Magnetization steps of spins 1/2 on a 13-site fragment of the face-centred cubic lattice

All 13 sites have spin s = 1/2. H = Σ J Sᵢ·Sⱼ over 18 bonds:
J = 1 on 1–2, 1–3, 1–5, 2–4, 2–6, 3–4, 3–7, 4–6, 4–7, 5–8, 8–9, 8–10, 9–11, 9–12, 10–11, 10–13, 11–12, 11–13
Bound the lowest energy E(S) of each total spin. With M the total Sᶻ, which M are provably the ground state's in H − hM?

Bounds on E(S) are rounded outwards (lower ones down, upper ones up), and the largest ε is rounded up. Gaps, steps and percentages come from the printed numbers.

The polarized state has E(13/2) = 18×0.25 = 4.5. A magnon Σ uᵢS⁻ᵢ lowers this by ε if εuᵢ = Σⱼ J sⱼ(uᵢ − uⱼ). Here Σⱼ J sⱼ is 1.5 on {1,2,3,8,9,10}, 2 on {4,11} and 1 on {5,6,7,12,13}, which leads to ε(ε − 3/2)(ε² − (5/2)ε + 5/4)²(ε³ − (11/2)ε² + (35/4)ε − 13/4)(ε⁴ − 6ε³ + (23/2)ε² − (57/8)ε + 3/8) = 0. The largest ε is the top root of ε³ − (11/2)ε² + (35/4)ε − 13/4, just under 2.7365. Magnons are bosons whose hard cores and SᶻSᶻ repulsion (J > 0) only raise the energy, so E(13/2 − k) ≥ 4.5 − 2.7365k, and ε is the saturation field.

For S = 7/2, split H − 2.64M into solvable pieces, whose minima add up to a lower bound. S(A) sums the spins on the sites A, and a ⊗ b → c gives the sizes of two spins and of their sum. M′ is a piece's own M:
  0.6 S₁·S₂ − 0.6M′ is least at 1/2 ⊗ 1/2 → 0: 0.6×(−0.75) − 0.6×0 = −0.45; likewise S₁·S₃, S₈·S₉ and S₈·S₁₀
  0.36 S₁·S₅ − 0.36M′ is least at 1/2 ⊗ 1/2 → 0: 0.36×(−0.75) − 0.36×0 = −0.27; likewise S₅·S₈
  0.12 S₂·S₆ − 0.12M′ is least at 1/2 ⊗ 1/2 → 0: 0.12×(−0.75) − 0.12×0 = −0.09; likewise S₃·S₇, S₉·S₁₂ and S₁₀·S₁₃
  0.08 S₁·S(2,3) − 0.12M′ is least at 1/2 ⊗ 1 → 1/2: 0.08×(−1) − 0.12×(1/2) = −0.14; likewise S₈·S(9,10)
  0.32 S₁·S(2,5) − 0.48M′ is least at 1/2 ⊗ 1 → 1/2: 0.32×(−1) − 0.48×(1/2) = −0.56; likewise S₁·S(3,5), S₈·S(5,9) and S₈·S(5,10)
  0.12 S₄·S(2,3,6,7) is least at 1/2 ⊗ 2 → 3/2: 0.12×(−1.5) = −0.18; likewise S₁₁·S(9,10,12,13)
  0.44 S(2,4,6)² − 1.32M′ is least at spin 1/2: 0.44×0.75 − 1.32×(1/2) = −0.33; likewise S(3,4,7)², S(9,11,12)² and S(10,11,13)²
Bonds in several pieces get their full J: 0.6 + 0.32 + 0.08 = 1 on 1–2; 0.36 + 2×0.32 = 1 on 1–5; 0.88 + 0.12 = 1 on 2–4, 2–6, 4–6 (and bonds equivalent by symmetry). The pieces' fields total 2×0.6 + 2×0.48 + 0.36 + 0.12 = 2.64 on 1, 8; 1.32 + 0.6 + 0.48 + 2×0.12 = 2.64 on 2, 3, 9, 10; 2×1.32 = 2.64 on 4, 11; 4×0.48 + 2×0.36 = 2.64 on 5; 1.32 + 0.12 = 1.44 on 6, 7, 12, 13. The field missing on single spins costs at most 4×1.2×(1/2) = 2.4. Subtract the squares' s(s+1) terms, 3.96. The sum is −4×0.45 − 2×0.27 − 4×0.09 − 2×0.14 − 4×0.56 − 2×0.18 − 4×0.33 − 2.4 − 3.96 = −13.26, so at M = S, E(S) ≥ −13.26 + 2.64S.

A moment bound minimizes ⟨H⟩ requiring only ⟨O†O⟩ ≥ 0 for spin polynomials O of a given degree (at degree 3, scalars and vectors on connected sites), and that S² acts as S(S+1) in the moments used. From degree 2 it also uses two facts about a sector's lowest state: ⟨[H, Sᵢ·Sⱼ×Sₖ]⟩ = 0, and ⟨[O, [H, O]]⟩ ≥ 0 for O = Σ c Sᵢ·Sⱼ. At S = 7/2 the sizes are 23 (<0.1 s), 426 (0.5 s) and 812 (0.9 s) moments. Certified bounds on E(S), with the pieces retuned for each S:
S | multiplets | magnons ≥ | pieces ≥ | degree 1 ≥ | degree 2 ≥ | degree 3 ≥ | trial ≤
11/2 | 12 | 1.763 | 1.590 | −4.839 | 1.755 | 1.763 | 1.764
9/2 | 65 | −0.973 | −1.319 | −6.743 | −0.940 | −0.927 | −0.925
7/2 | 208 | −3.710 | −4.020 | −7.984 | −3.041 | −2.924 | −2.905
5/2 | 429 | −6.446 | −5.500 | −8.661 | −4.596 | −4.563 | −4.554
3/2 | 572 | −9.183 | −5.500 | −8.970 | −5.138 | −5.003 | −4.971
1/2 | 429 | −11.919 | −5.500 | −9.001 | −5.332 | −5.296 | −5.293

Relative to the spectrum's width, about 4.5 + 5.293 = 9.793, the worst gaps to the trial energies are 68% for magnons (at S = 1/2), 11% for pieces (at S = 7/2), 67% for degree 1 (at S = 11/2), 1.7% for degree 2 (at S = 3/2) and 0.33% for degree 3 (at S = 3/2).

M = S is lowest wherever its trial energy − hS is below the lower bound − hS′ of every other spin S′. That proves these steps below saturation:
  M = 1/2 between h = 0 and −5.003 + 5.293 = 0.29
  M = 3/2 between h = −4.971 + 5.296 = 0.325 and −4.563 + 4.971 = 0.408
  M = 5/2 between h = −4.554 + 5.003 = 0.449 and −2.924 + 4.554 = 1.63
  M = 7/2 between h = −2.905 + 4.563 = 1.658 and −0.927 + 2.905 = 1.978
  M = 9/2 between h = −0.925 + 2.924 = 1.999 and 1.763 + 0.925 = 2.688
  M = 11/2 between h = 1.764 + 0.927 = 2.691 and 4.5 − 1.764 = 2.736
The widest of these, at 5/13 of the full M, spans 43% of the saturation field.